A Delsarte–Yudin test of an extended cyclic code of length 13 and dimension 6 over GF(2) as a ground state of 1/r⁶ on S¹²

N = 64 classical particles lie on the unit sphere in ℝ¹³, and r is the chord between two. The energy E sums 1/r⁶ over all 2016 pairs, and E₀ is its minimum. The candidate is the sequences of length 12 over GF(2) that obey the linear recurrence with characteristic polynomial z⁶ + z⁵ + z⁴ + z² + z + 1, each followed by its sum, with each symbol replaced by ±1 and the whole vector normalized.

Bounds are rounded outwards (lower ones down, upper ones up). Unlike other decimals, differences from a bound (also as percentages) use its printed value.

Words that differ in w places have the inner product 1 − (2/13)w. The code is linear, and listing it gives each word's partners as 7 at w = 4, 36 at w = 6, 15 at w = 8, 4 at w = 10, 1 at w = 12.

With t = x·y = 1 − r²/2, a pair has f(t) = 1/(2 − 2t)³. The zonal polynomials of S¹² are P₁ = t, P₂ = (13t² − 1)/12, P₃ = (5t³ − t)/4, P₄ = (85t⁴ − 30t² + 1)/56, … Decimals are calculated from unrounded values, and then rounded.
t | partners n | f | P₂ | P₃ | P₄
−11/13 | 1 | 2197/110592 | 9/13 | −1199/2197 | 82447/199927
−7/13 | 4 | 2197/64000 | 3/13 | −133/2197 | −1973/199927
−3/13 | 15 | 2197/32768 | −1/39 | 93/2197 | −1273/199927
1/13 | 36 | 2197/13824 | −1/13 | −41/2197 | 421/28561
5/13 | 7 | 2197/4096 | 1/13 | −55/2197 | −5633/199927
So E/N = ½ Σ n f = 5.3194. The candidate's structure factors S_k = 1 + Σ n P_k are S₁ = 0, S₂ = 0, S₃ = 0, S₄ = 322048/199927, so it's a 3-design. Any configuration's S_k are sums of squares, and for h = Σ c_k P_k,
2E/N = 64c₀ − h(1) + Σ n (f − h) + Σ_(k≥1) c_k S_k.
A bound needs h ≤ f and c₁, c₂, … ≥ 0.

In an ideal 3-design, the 63 partners would have Σt = −1, Σt² = 51/13, Σt³ = −1. Gauss quadrature puts them at the roots of 325t² + 78t − 19, that is at −0.3899, 0.1499, with weights 19.35, 43.65. Let h touch f nearby. The divided differences of f at −2/5, −2/5, 1/7, 1/7 are
order 0: 125/2744, 125/2744, 343/1728, 343/1728
order 1: 1875/19208, 23855/84672, 2401/3456
order 2: 201025/592704, 2045/2688
order 3: 131525/169344
Newton's products expand as
t + 2/5 = 2/5 + P₁
(t + 2/5)² = 77/325 + (4/5) P₁ + (12/13) P₂
(t + 2/5)²(t − 1/7) = 9/325 + (43/175) P₁ + (276/455) P₂ + (4/5) P₃
So h = 0.18646 + 0.55979 P₁ + 0.7842 P₂ + (26305/42336) P₃. The slack f − h = (25/169344)(t + 2/5)²(t − 1/7)²(8061 − 12734t + 5261t²)/(1 − t)³ is nonnegative on [−1, 1). Hence E₀/N ≥ (64c₀ − h(1))/2 ≈ (64 × 0.18646 − 79711/37044)/2, and
4.890 ≤ E₀/N ≤ 5.320.

These bounds differ by 0.430, which is 15% of the 2.80 saved over random positions. Of the slack, 12.0% comes from t = −11/13, 2.8% from t = −7/13, 6.3% from t = −3/13, 5.5% from t = 1/13 and 73.4% from t = 5/13. The candidate is not a ground state: numerical descent reaches a verified E/N ≤ 4.940, which is below the candidate's E/N by 0.379, or 88% of the gap. So 4.890 ≤ E₀/N ≤ 4.940.

Lower degrees give 3.7 (degree 1, contacts at −0.016) and 4.3 (degree 2, contacts at −1, 0.047).